Ground-state phase diagram of the lattice gas on the centred rectangular lattice

The infinite centred rectangular lattice consists of the integer points (x, y) with x + y even, with metric R² = x² + 2y². Each site has an occupation n = 0 or 1, and H = Σ V nᵢnⱼ + Σ Y nᵢnⱼnₖnₗ − Σ μ nᵢ, counting each pair once, with couplings labelled by symmetry class. Y acts on every image of the rhombus (1,−1), (0,0), (2,0), (1,1) (1 per site).

class | R² | example | pairs per site
1 | 3 | (0,0) to (1,1) | 2
3 | 8 | (0,0) to (0,2) | 1

Bound the ground-state energy per site, E₀, for all real V₁, V₃, Y and μ.

With spatial averages θ = ⟨n⟩, P = ⟨nᵢnⱼ⟩ and U = ⟨nᵢnⱼnₖnₗ⟩, the energy per site is E = −μθ + 2V₁P₁ + V₃P₃ + YU. An inequality that holds in every state of a small cluster can be averaged over all the cluster's symmetry images. That makes it a linear constraint on these moments in any configuration, periodic or not. Below, a, b, c, … are the values on a cluster's sites, in order, and brackets give the classes of their pairs.

On the pair a (0,0), b (0,2) [in class 3], L₁ = ⟨b(1−a)⟩ = θ − P₃ ≥ 0.
On the sites of L₁, L₂ = ⟨(1−a)(1−b)⟩ = 1 − 2θ + P₃ ≥ 0.
On (0,0), (1,1) [in class 1], L₃ = ⟨(1−a)(1−b)⟩ = 1 − 2θ + P₁ ≥ 0.
On the rhombus a (1,−1), b (0,0), c (2,0), d (1,1) [ad in class 3; abcd in U], L₄ = ⟨abd(1−c) + ad(1−b)⟩ = P₃ − U ≥ 0.
On the rhombus a (1,−1), b (0,0), c (2,0), d (1,1), add these lines, whose means follow the arrows:
  ab + ac + bd + cd → 4P₁
  −4abcd → −4U
Over 2⁴ states the least sum is 0, so L₅ = P₁ − U ≥ 0.
On the sites of L₅, add:
  2(a + d) → 4θ
  −(ab + ac + bd + cd) → −4P₁
  −2ad → −2P₃
  2abcd → 2U
Over 2⁴ states the least sum is 0, so L₆ = 2θ − 2P₁ − P₃ + U ≥ 0.
On the rhombus a (1,−1), b (0,0), c (2,0), d (1,1) [ab, ac, bd, cd in class 1; ad in 3; abcd in U], L₇ = ⟨ad(1−b)(1−c) + c(1−a)(1−d) + b(1−a)(1−d)⟩ = 2θ − 4P₁ + P₃ + U ≥ 0.
On the sites of L₇, ⟨abd(1−c) + acd(1−b) + (1−a)(1−c)(1−d) + (1−a)(1−b)(1−d)⟩ = 2 − 6θ + 4P₁ + 2P₃ − 2U, so L₈ = 1 − 3θ + 2P₁ + P₃ − U ≥ 0.

These, with the obvious U ≥ 0, enclose a polytope with 8 vertices. As E is linear, its least value at a vertex bounds E₀ from below.

vertex | k with Lₖ = 0 | θ | P₁ | P₃ | U | E
I | 1, 2, 3, 4, 5, 6, 7, 8 | 1 | 1 | 1 | 1 | 2V₁ + V₃ + Y − μ
II | 1, 4, 5, 6, 7 | 0 | 0 | 0 | 0 | 0
III | 2, 4, 7, 8 | 1/2 | 1/4 | 0 | 0 | (V₁ − μ)/2
IV | 1, 3, 5, 8 | 1/2 | 0 | 1/2 | 0 | (V₃ − μ)/2
V | 1, 3, 6 | 2/3 | 1/3 | 2/3 | 0 | (2V₁ + 2V₃ − 2μ)/3
VI | 2, 3, 8 | 2/3 | 1/3 | 1/3 | 0 | (2V₁ + V₃ − 2μ)/3
VII | 4, 5, 8 | 1/3 | 0 | 0 | 0 | −μ/3
VIII | 2, 3, 6, 7 | 3/4 | 1/2 | 1/2 | 0 | (4V₁ + 2V₃ − 3μ)/4

Periodic structures realize these:
I: the full lattice.
II: the empty lattice.
III: particles only where x − y ≡ 0 mod 4 (2-site cell).
IV: particles only where x ≡ 0 mod 2 (2-site cell).
V: vacancies only where x ≡ 0 mod 3 (3-site cell).
VI: vacancies only where y ≡ 0 mod 3 (3-site cell).
VII: particles only where y ≡ 0 mod 3 (3-site cell).
VIII: vacancies only at (0,0), with periods (2,2), (2,−2) (4-site cell).

As all 8 are realized, the bound is always exact. A realized vertex is a ground state wherever no adjacent vertex (in brackets) is lower, for example:
VI: 4V₁ + 2V₃ + 3Y ≥ μ (I), μ ≥ V₁ + 2V₃ (III), V₃ + μ ≥ 4V₁ (IV), 4V₁ + 2V₃ ≥ μ (VIII).
VII: 6V₁ + 3V₃ + 3Y ≥ 2μ (I), μ ≥ 0 (II), 3V₁ ≥ μ (III), 3V₃ ≥ μ (IV).
VIII: 4V₁ + 2V₃ + 4Y ≥ μ (I), 3μ ≥ 4V₁ + 2V₃ (II), μ ≥ 2V₁ + 2V₃ (III), 2V₃ + μ ≥ 4V₁ (V), μ ≥ 4V₁ + 2V₃ (VI).

The last table starts from the box in which each moment has its own range, and admits the Lₖ by cluster size. It counts the region's vertices and those that a structure realizes. The searches whose results were kept took 0.04 s, with candidate clusters and inequalities already listed.

inequalities | vertices | realized | relative volume
none | 16 | 2 | 128
up to 2 sites | 12 | 3 | 26.7
up to 4 sites | 8 | 8 | 1.00